Casimir bounds for Mn₁₅ as an elongated triangular cupola

Sites 1…6, 13, 14, 15 are Mn³⁺ (s = 2); sites 7…12 are Mn⁴⁺ (s = 3/2). H = Σ J Sᵢ·Sⱼ over 27 bonds (model values, cm⁻¹):
J = 20 on 1–7, 2–8, 3–9, 4–10, 5–11, 6–12
J = −10 on 7–8, 7–12, 8–9, 9–10, 10–11, 11–12
J = 6 on 1–2, 1–6, 1–13, 2–3, 2–13, 3–4, 3–14, 4–5, 4–14, 5–6, 5–15, 6–15, 13–14, 13–15, 14–15
Bound E₀, the lowest of its 8.0×10⁹ energies, by splitting H into solvable pieces.

Bounds are rounded outwards (lower ones down, upper ones up). Gaps, the slack and its shares come from the printed numbers.

If H is a sum of pieces, E₀ is at least the sum of their lowest eigenvalues. S(A) sums the spins on the sites A, so S(A)² = Σ s(s+1) + 2Σ Sᵢ·Sⱼ. Two such spins of sizes a and b, coupled to c (written a ⊗ b → c), have S(A)·S(B) = [c(c+1) − a(a+1) − b(b+1)]/2. Images are under the 6 symmetries generated by (1 2)(3 6)(4 5)(7 8)(9 12)(10 11)(14 15) and (1 3 5)(2 4 6)(7 9 11)(8 10 12)(13 14 15).

Minimizing each bond, E₀ ≥ −15×6×2×(2 + 1) − 6×20×(3/2)×(2 + 1) − 6×10×(3/2)×(3/2) = −1215. That would need S₁₃·S(1,2,14,15) = −4×6 = −24, below its minimum −18.

A star is a site with some of its neighbours. A linear program shares the couplings among stars:
  3 S₁·S(2,6,7,13) ≥ −3×2×(15/2 + 1) = −51 [6 images]
  3 S₁₃·S(1,2,14,15) ≥ −3×2×(8 + 1) = −54; likewise S₁₄·S(3,4,13,15) and S₁₅·S(5,6,13,14)
  17 S₁·S₇ ≥ −17×(3/2)×(2 + 1) = −76.5; likewise S₂·S₈, S₃·S₉, S₄·S₁₀, S₅·S₁₁ and S₆·S₁₂
  −10 S₇·S₈ ≥ −10×(3/2)×(3/2) = −22.5; likewise S₉·S₁₀ and S₁₁·S₁₂
  −10 S₇·S₁₂ ≥ −10×(3/2)×(3/2) = −22.5; likewise S₈·S₉ and S₁₀·S₁₁
Pairs in several pieces get their full J: 2×3 = 6 on 1–2, 1–6, 1–13, 13–14; 17 + 3 = 20 on 1–7 (and pairs equivalent by symmetry). So E₀ ≥ −6×51 − 3×54 − 6×76.5 − 3×22.5 − 3×22.5 = −1062. No weights do better: ⟨Sᵢ·Sⱼ⟩ = −4 on 1–2, 1–6; −4.5 on 1–7, 1–13, 13–14; 2.25 on 7–8, 7–12 (and images) obeys all such inequalities at this energy. But it makes S(13,14,15)² = 18 + 2×(−3×4.5) = −9, below its minimum 0.

Adding triangles:
  3 S₁·S(6,7) ≥ −3×2×(7/2 + 1) = −27; likewise S₂·S(3,8), S₃·S(2,9), S₄·S(5,10), S₅·S(4,11) and S₆·S(1,12)
  3 S(1,2,13)² ≥ 0; likewise S(3,4,14)² and S(5,6,15)²
  3 S(13,14,15)² ≥ 0
  17 S₁·S₇ ≥ −17×(3/2)×(2 + 1) = −76.5; likewise S₂·S₈, S₃·S₉, S₄·S₁₀, S₅·S₁₁ and S₆·S₁₂
  −10 S₇·S₈ ≥ −10×(3/2)×(3/2) = −22.5; likewise S₉·S₁₀ and S₁₁·S₁₂
  −10 S₇·S₁₂ ≥ −10×(3/2)×(3/2) = −22.5; likewise S₈·S₉ and S₁₀·S₁₁
Pairs in several pieces get their full J: 2×3 = 6 on 1–6; 17 + 3 = 20 on 1–7 (and pairs equivalent by symmetry). Subtract the squares' s(s+1) terms, 36×6 = 216. So E₀ ≥ −6×27 − 6×76.5 − 3×22.5 − 3×22.5 − 216 = −972. Bicliques such as S(1,8)·S(2,7) gain nothing.

Any state's mean energy bounds E₀ from above. A collinear state with 3…8, 13 down frustrates 1–2, 3–4, 4–5, 5–6, 7–12, 8–9, 14–15 and gives −6×60 − 10×24 − 4×22.5 + 2×22.5 + 5×24 = −525. In a coupled state Sᵢ acts as gᵢS(A) (projection theorem), with g = 1 at first. Joining A to B adds the energy K times the product S(A)·S(B), where K = Σ J gᵢgⱼ over the bonds between them:
  S₄ with S₁₀, 2 ⊗ 3/2 → 1/2: product (0.75 − 6 − 3.75)/2 = −4.5, K = 20, energy −90; g scales by (6 − 4.5)/0.75 = 2 and −1.
  S₂ with S₈, 2 ⊗ 3/2 → 1/2: product (0.75 − 6 − 3.75)/2 = −4.5, K = 20, energy −90; g scales by (6 − 4.5)/0.75 = 2 and −1.
  S₅ with S₁₁, 2 ⊗ 3/2 → 1/2: product (0.75 − 6 − 3.75)/2 = −4.5, K = 20, energy −90; g scales by (6 − 4.5)/0.75 = 2 and −1.
  S(4,10) with S₁₄, 1/2 ⊗ 2 → 3/2: product (3.75 − 0.75 − 6)/2 = −1.5, K = 6×2 = 12, energy −18; g scales by (0.75 − 1.5)/3.75 = −1/5 and 6/5.
  S₁ with S₇, 2 ⊗ 3/2 → 1/2: product (0.75 − 6 − 3.75)/2 = −4.5, K = 20, energy −90; g scales by (6 − 4.5)/0.75 = 2 and −1.
  S(5,11) with S₁₅, 1/2 ⊗ 2 → 3/2: product (3.75 − 0.75 − 6)/2 = −1.5, K = 6×2 = 12, energy −18; g scales by (0.75 − 1.5)/3.75 = −1/5 and 6/5.
  S(1,7) with S(2,8), 1/2 ⊗ 1/2 → 1: product (2 − 0.75 − 0.75)/2 = 0.25, K = 6×2×2 − 10×(−1)×(−1) = 14, energy 3.5; g scales by 1/2 and 1/2.
  S₆ with S₁₂, 2 ⊗ 3/2 → 1/2: product (0.75 − 6 − 3.75)/2 = −4.5, K = 20, energy −90; g scales by (6 − 4.5)/0.75 = 2 and −1.
  S(1,2,7,8) with S₁₃, 1 ⊗ 2 → 1: product (2 − 2 − 6)/2 = −3, K = 2×6 = 12, energy −36; g scales by (2 − 3)/2 = −1/2 and 3/2.
  S(5,11,15) with S(6,12), 3/2 ⊗ 1/2 → 1: product (2 − 3.75 − 0.75)/2 = −1.25, K = 6×(−2/5)×2 − 10×(−1)×(1/5) + 6×(6/5)×2 = 11.6, energy −14.5; g scales by (3.75 − 1.25)/2 = 5/4 and −1/4.
  S(1,2,7,8,13) with S(5,6,11,12,15), 1 ⊗ 1 → 1: product (2 − 2 − 2)/2 = −1, K = 6×(−1/2)×(−1/2) − 10×(1/4)×(1/4) + 6×(3/2)×(3/2) = 14.375, energy −14.375; g scales by 1/2 and 1/2.
  S₃ with S₉, 2 ⊗ 3/2 → 1/2: product (0.75 − 6 − 3.75)/2 = −4.5, K = 20, energy −90; g scales by (6 − 4.5)/0.75 = 2 and −1.
  S(3,9) with S(4,10,14), 1/2 ⊗ 3/2 → 1: product (2 − 0.75 − 3.75)/2 = −1.25, K = 6×(−2/5)×2 + 6×(6/5)×2 − 10×(−1)×(1/5) = 11.6, energy −14.5; g scales by (0.75 − 1.25)/2 = −1/4 and 5/4.
  S(1,2,5,6,7,8,11,12,13,15) with S(3,4,9,10,14), 1 ⊗ 1 → 0: product (0 − 2 − 2)/2 = −2, K = 2×6×(−1/2)×(−1/4) − 2×10×(1/8)×(1/4) + 2×6×(3/4)×(3/2) = 14.375, energy −28.75.
So E₀ ≤ −6×90 − 2×18 + 3.5 − 36 − 2×14.5 − 14.375 − 28.75 = −680.625, with S = 0.

method | certified E₀ | relative gap to −718.78
27 bonds | ≥ −1215.00 | 69%
+ 123 stars | ≥ −1062.00 | 48%
+ 4 triangles | ≥ −972.00 | 35%
+ 9 bicliques | ≥ −972.00 | 35%
+ mixtures of S(A)², S(B)², S(A)·S(B) on pairs, ≤ 6 connected sites, stars or bicliques (0.4 s) | ≥ −790.98 | 10%
SDP, ⟨O†O⟩ ≥ 0 for O linear in the spins (21 moments, <0.1 s) | ≥ −878.25 | 22%
SDP, O quadratic (987 moments, 2 s) | ≥ −728.07 | 1.3%
collinear | ≤ −525.00 | 27%
coupled | ≤ −680.62 | 5.3%
matrix-product state (80 multiplets kept, S = 0, 3 s) | ≤ −718.78 | 0

Uncertified ⟨Sᵢ·Sⱼ⟩, averaged over images, in the matrix-product state (coupled state in brackets): 2.25 (1.00) on 1–2, −2.40 (−0.25) on 1–6, −4.27 (−4.50) on 1–7, −3.69 (−3.00) on 1–13, 1.27 (0.25) on 7–8, −0.38 (−0.06) on 7–12, −2.44 (−2.25) on 13–14. The last split's slack, −718.78 + 972 = 253.22, divides among its pieces by how far their means in that state (from unrounded correlations) exceed their minima:
piece | mean | minimum | share with images
−10 S₇·S₁₂ | 3.8 | −22.5 | 31%
3 S(1,2,13)² | 23.2 | 0 | 27%
3 S₁·S(6,7) | −20.0 | −27 | 17%
−10 S₇·S₈ | −12.7 | −22.5 | 12%
17 S₁·S₇ | −72.6 | −76.5 | 9%
3 S(13,14,15)² | 10 | 0 | 4%